Weighted cluster bounds for the Hubbard model on the distorted diamond chain at n = 2/3

Spin-½ electrons move on an infinite one-dimensional lattice with sites A, B and C in each cell. Each cell's bonds, with the far end's cell offset in brackets, are of two types:
  α (strong sides): A–B, C–A(1), with t = 1
  β (weak sides): A–C, B–A(1), with t = 0.8
Coordination numbers are 4 for A, and 2 for B and C.

  H = −Σ_bonds t T_ij + Σ_sites U d_i,

with T_ij = Σ_σ (c†_iσ c_jσ + h.c.), n_i = n_i↑ + n_i↓ and d_i = n_i↑ n_i↓. Here U = 2. There are n = 2/3 electrons per site, or 2 per cell, and e is the ground-state energy per site. How well do clusters of 2 to 7 sites, and stars, bound e from below?

Bounds are rounded outwards (lower ones down, upper ones up), and levels are rounded down unless marked “about”. Unless stated otherwise, gaps and percentages come from the printed numbers.

Single bonds. Sharing each site's terms equally among its bonds writes H − μ Σ n_i, with μ = −1.8, as a sum of two-site operators h.
  α, 2 per cell (1 = A, 2 = B): h = −T_12 + 0.5 d_1 + d_2 + 0.45 n_1 + 0.9 n_2. Its covalent and two ionic singlets form [[1.35, −√2, −√2], [−√2, 1.4, 0], [−√2, 0, 2.8]]. With N = 0 to 4 electrons the lowest levels are 0, −0.35, −0.3924, 2.775 − 0.025√1961 ≥ 1.6679 and 4.2.
  β, 2 per cell (1 = A, 2 = C): h = −0.8 T_12 + 0.5 d_1 + d_2 + 0.45 n_1 + 0.9 n_2. Its covalent and two ionic singlets form [[1.35, −0.8√2, −0.8√2], [−0.8√2, 1.4, 0], [−0.8√2, 0, 2.8]]. The levels are 0, 0.675 − 0.025√1105 ≥ −0.1561, −0.0119, 2.775 − 0.025√1385 ≥ 1.8446 and 4.2.
A cell has ⟨Σ n_i⟩ = 2, so e ≥ [2 × (−0.3924) + 2 × (−0.1561) − 1.8 × 2]/3 ≥ −1.5657.

Stars. Give each site its own terms and half of each of its bonds. Its neighbours then enter through a single orbital 2, with hopping ½√(Σt²).
  A: Σt² = 2 × 1² + 2 × 0.8², so h = −√0.82 T_12 + 2 d_1, with lowest levels 0, −0.1√82 ≥ −0.9056, −1.5336, 1 − 0.1√182 ≥ −0.3491 and 2 for N = 0 to 4.
  B and C: Σt² = 1² + 0.8², so h = −√0.41 T_12 + 2 d_1, with lowest levels 0, −0.1√41 ≥ −0.6404, −1.0499, 1 − 0.1√141 ≥ −0.1875 and 2 for N = 0 to 4.
So e ≥ [−1.5336 + 2 × (−1.0499)]/3 ≥ −1.2112.

Upper bounds come from trial states. Uncorrelated sites, filled at random so as to minimize just the on-site terms, have energy 0. A Hartree–Fock state (local spins up to 0.13, hardly any net spin) gives e ≤ −0.8650. Matrix-product states of bond dimension 16, 40 and 100 give e ≤ −0.9015, −0.9090 and −0.9107. A gap is the distance from a lower bound to −0.9107, relative to the energy 0.9107 gained over the uncorrelated sites.

Anderson's clusters. Averaging a ground state over the lattice's symmetries keeps its energy and gives equivalent terms equal means. The equivalent sites are B ~ C. So if a cluster operator h has the same total coefficient, for each type of term, as one cell of H − μ Σ n_i, then 3e − 2μ = ⟨h⟩, which is at least the lowest level λ of h over all sectors of particle number and Sᶻ. Each bound has its own best μ, and a cluster's means refer to a mixture of the lowest states of h with the right density. The table gives the lower bound on e when each total is shared equally, and when the shares are optimized. Sites are named by position, so B1 is site B of cell 1.
row | sites | shape | bonds | largest sector | equal weights | optimized | gap | seconds
(a) | A0 B0 C0 | path | 1α 1β | 9 | −1.4938 | −1.4871 | 63% | <0.1
(b) | A0 B0 A1 | path | 1α 1β | 9 | −1.4219 | −1.4150 | 55% | <0.1
(c) | A0 B0 C0 A1 | 4-ring | 2α 2β | 36 | −1.0773 | −1.0773 | 18% | <0.1
(d) | A0 B0 C0 A1 B1 | 4-ring, one dangling site | 3α 2β | 100 | −1.0720 | −1.0199 | 12% | 0.2
(e) | C0 A1 B1 C1 A2 B2 | 4-ring, two dangling sites | 4α 2β | 400 | −1.1183 | −1.0149 | 11% | 0.2
(f) | A0 B0 C0 A1 B1 C1 | 4-ring, two dangling sites | 3α 3β | 400 | −1.0809 | −1.0118 | 11% | 0.7
(g) | A0 B0 C0 A1 B1 C1 A2 | two 4-rings | 4α 4β | 1225 | −1.0155 | −0.9613 | 5.6% | 0.9
With equal weights (e) and (f) each lose to some smaller cluster. Optimized, (e) with 6 sites beats every equal-weight row.

Number the sites as listed, from 1. Row (a) has bonds α 12, β 13. Its optimized weights, at μ = 0, round to
  h = −2 T_12 − 1.6 T_13 + 2 d_1 + 2.37 d_2 + 1.63 d_3 + 0.17 n_2 − 0.17 n_3.
With 0, 1, 2, … electrons the lowest levels are about 0.00, −2.55, −4.461, −4.03, −2.63, 1.33, 6.00. The proved minimum gives e ≥ −4.4613/3 = −1.4871.

Row (e) has bonds α 12 23 45 56, β 24 35. Its optimized weights, at μ = 0.32, round to
  h = −0.4(T_12 + T_56)/2 − 1.6(T_23 + T_45)/2 − 1.6(T_24 + T_35)/2 + 2(d_2 + d_5)/2 + 0.38(d_1 + d_6)/2 + 3.62(d_3 + d_4)/2 − 0.32(n_2 + n_5)/2 + 0.16(n_1 + n_6)/2 − 0.8(n_3 + n_4)/2.
The levels are about 0.00, −1.89, −3.52, −3.651, −3.685, −3.674, −3.54, −3.29, −2.88, −2.12, −1.15, 1.32, 4.08. The proved minimum gives e ≥ [−3.6847 + 0.32 × 2]/3 = −1.0149.

Row (f) has bonds α 12 34 45, β 13 24 46. Its optimized weights, at μ = 0.18, round to
  h = −0.54 T_12 − 0.88 T_34 − 0.58 T_45 − 0.49 T_13 − 0.9 T_24 − 0.21 T_46 + 0.48 d_1 + 1.52 d_4 + 1.54 d_2 + 1.65 d_3 + 0.74 d_5 + 0.07 d_6 − 0.18 n_4 − 0.25 n_2 − 0.39 n_3 + 0.2 n_5 + 0.08 n_6.
The levels are about 0.00, −1.76, −3.21, −3.361, −3.395, −3.349, −3.20, −3.00, −2.28, −1.34, −0.28, 2.14, 4.92. The proved minimum gives e ≥ [−3.3955 + 0.18 × 2]/3 ≥ −1.0119. A separate certificate, not shown, has less rounded coefficients, and its own minimum over all particle numbers gives −1.0118.

Row (g) has bonds α 12 34 45 67, β 13 24 46 57. In its certificate, at μ = 0.32, h is the sum over rows of the coefficient times the average of the operators.
operators | equal share | mean at equal shares (uncertified) | optimized coefficient, rounded
T_ij on α bonds, total −2:
  T_12, T_67 | 1/2 | 1.33 | −0.38
  T_34, T_45 | 1/2 | 1.04 | −1.62
T_ij on β bonds, total −1.6:
  T_13, T_57 | 1/2 | 0.83 | −0.57
  T_24, T_46 | 1/2 | 0.54 | −1.03
d_i on A, total 2:
  d_1, d_7 | 2/3 | 0.10 | 0.25
  d_4 | 1/3 | 0.12 | 1.75
d_i on B and C, total 4:
  d_2, d_6 | 1/2 | 0.05 | 1.21
  d_3, d_5 | 1/2 | 0.04 | 2.79
n_i on A, total −0.32:
  n_1, n_7 | 2/3 | 0.77 | −0.12
  n_4 | 1/3 | 0.76 | −0.2
n_i on B and C, total −0.64:
  n_2, n_6 | 1/2 | 0.65 | −0.38
  n_3, n_5 | 1/2 | 0.59 | −0.26
The levels are about 0.00, −1.57, −2.79, −3.18, −3.524, −3.524, −3.525, −3.515, −3.43, −3.04, −2.64, −1.98, −0.87, 1.36, 4.08. The proved minimum gives e ≥ [−3.5253 + 0.32 × 2]/3 ≥ −0.9618. A separate certificate with less rounded coefficients gives −0.9613. Equal weights let ⟨T_13⟩ exceed ⟨T_24⟩ by 0.29, and the optimum brings both to about 0.72.

Reweighting (g) gains 0.0542, or 52% of its gap at equal weights. By the unrounded bounds of separate runs, reweighting only T_ij gives 53% of that gain, only n_i gives 1% and only d_i gives 1%. Reweighting all but T_ij gives 2%, all but n_i gives 97% and all but d_i gives 68%.

The gap 0.0506 of (g) splits among the terms of H by the difference of their uncertified means:
term | coefficient per site | mean in the bound | in the best trial state | part of the gap
T_ij on α bonds | −2/3 | 1.06869 | 1.06097 | 0.0051
T_ij on β bonds | −8/15 | 0.72282 | 0.63943 | 0.0445
d_i on A | 2/3 | 0.12430 | 0.12924 | 0.0033
d_i on B and C | 4/3 | 0.04036 | 0.03861 | −0.0023

Result: −0.9613 ≤ e ≤ −0.9107, a gap of 5.6%. The lower bound comes from the separate certificate for row (g). The best mean-field energy found, −0.8650, is too high by 0.0457 to 0.0963.